Orientation of FMgBr in 150 kV/cm and 10 GW/cm²

Treat FMgBr as a rigid linear rotor with B = 1.685 GHz. A static field of 150 kV/cm acts on its dipole of 0.24 D, and a nonresonant laser of 10 GW/cm², polarized along that field, acts on its polarizability anisotropy of 1.9 Å³ (B3LYP/def2-TZVPPD). The coupling is 0.5034 GHz per D·kV/cm and 0.3163 GHz per Å³·GW/cm². In units of B, rounded, with constants dropped and nuclear spin ignored,

H = J² − 10.8 cos θ − 3.57 cos²θ,

where θ is the angle between axis and field. The angular momentum J has projection M = 1 on the field. Bound the lowest energy E in this sector, and its ⟨cos θ⟩. All claims are about this model, not about experiment.

Bounds, including derived ones and the tabulated min U and max U, are rounded outwards (lower ones down, upper ones up). Slacks come from the printed numbers.

Put c = cos θ and write the state's θ dependence as (1 − c²)^(1/2)f(c). Then H takes f to −(1 − c²)f″ + 4cf′ + (2 − 10.8c − 3.57c²)f. Dropping the derivatives gives E ≥ −12.37, from c = 1. The field-free state f = 1 has ⟨c⟩ = 0 and ⟨c²⟩ = 0.2, so E ≤ 1.286.

For f = exp(∫W dc) the local energy is

U = 2 − 10.8c − 3.57c² + 4cW − (1 − c²)(W′ + W²),

and Barta's inequalities put E between its least and greatest values on [−1, 1]. The least is concave in W, so finding a good polynomial W is a convex problem.

W = 2.24 gives U = −3.0176 − 1.84c + 1.4476c², with minimum −3.6023 at c = 0.64.

W = 2.349 − 0.1383c gives U ≈ −3.3795 − 0.75427c + 1.23717c² − 0.64973c³ + 0.01913c⁴, with minima −3.5274 at c = 0.49 and −3.5272 at c = 1.

W = 2.39854 − 0.2541c + 0.0725c² gives U ≈ −3.498894 − 0.131902c + 0.500139c² − 0.747094c³ + 0.407099c⁴ − 0.036845c⁵ + 0.005256c⁶, with minima −3.51075 at c = 0.24 and −3.51080 at c = 0.79.

In the table, Ritz's upper bound uses a polynomial f of one degree more than W. Degree 25 gives E ≤ −3.50754516, which is 4.79 below the field-free state's energy. Slack is the distance from min U up to that bound, relative to 4.79. The moments are those of the dual optimum, an uncertified distribution on the lowest points of U.

degree of W | min U | slack | max U | Ritz | ⟨c⟩ | ⟨c²⟩ | time
0 | −3.603 | 2.0% | 0.3 | −2.2 | 0.648 | 0.420 | 30 ms
1 | −3.528 | 0.43% | −0.7 | −3.28 | 0.630 | 0.448 | 50 ms
2 | −3.5109 | 0.070% | −1.6 | −3.484 | 0.626 | 0.454 | 70 ms
3 | −3.50846 | 0.019% | −2.2 | −3.5061 | 0.626 | 0.454 | 100 ms
5 | −3.507615 | 0.0015% | −3.03 | −3.5075437 | 0.626 | 0.455 | 200 ms
7 | −3.5075520 | 0.00014% | −3.35 | −3.50754516 | 0.626 | 0.455 | 300 ms

The state of degree 25 has ⟨c⟩ = 0.626 and ⟨c²⟩ = 0.455. Altogether −3.5075520 ≤ E ≤ −3.50754516, or about −5.910 GHz for FMgBr. Barta's lower bound is closer than Ritz's upper one at degree 0, 1, 2 and 3. The constant W = 10.8/4 would make U flat, and the bound exact, if the cos²θ coupling were W² ≈ 7.29 in place of 3.57.

E is concave in the coupling x = 10.8 of cos θ, with slope −⟨cos θ⟩. Lower bounds on either side (each from its own W), with the Ritz bound at x (rounded up), therefore enclose the slope. W of degree 0 gives E ≥ −1.72 at x = 7.8 and E ≥ −5.6 at 13.8, so (−1.72 + 3.5)/3 ≤ ⟨cos θ⟩ ≤ (−3.5 + 5.6)/3, or 0.59 ≤ ⟨cos θ⟩ ≤ 0.70. W of degree 1 gives E ≥ −2.906 at x = 9.8 and E ≥ −4.165 at 11.8, so (−2.906 + 3.507)/1 ≤ ⟨cos θ⟩ ≤ (−3.507 + 4.165)/1, or 0.601 ≤ ⟨cos θ⟩ ≤ 0.658. W of degree 7 gives E ≥ −3.488783 at x = 10.77 and E ≥ −3.526335 at 10.83, so (−3.488783 + 3.507545)/0.03 ≤ ⟨cos θ⟩ ≤ (−3.507545 + 3.526335)/0.03, or 0.62540 ≤ ⟨cos θ⟩ ≤ 0.62634. The mean dipole of FMgBr along the field is between 0.15009 and 0.15033 D.

Gaps and ratios use the printed bounds unless stated. Intermediate decimals and uncertified values are each rounded from full precision. The final lower bound is the table's at degree 7.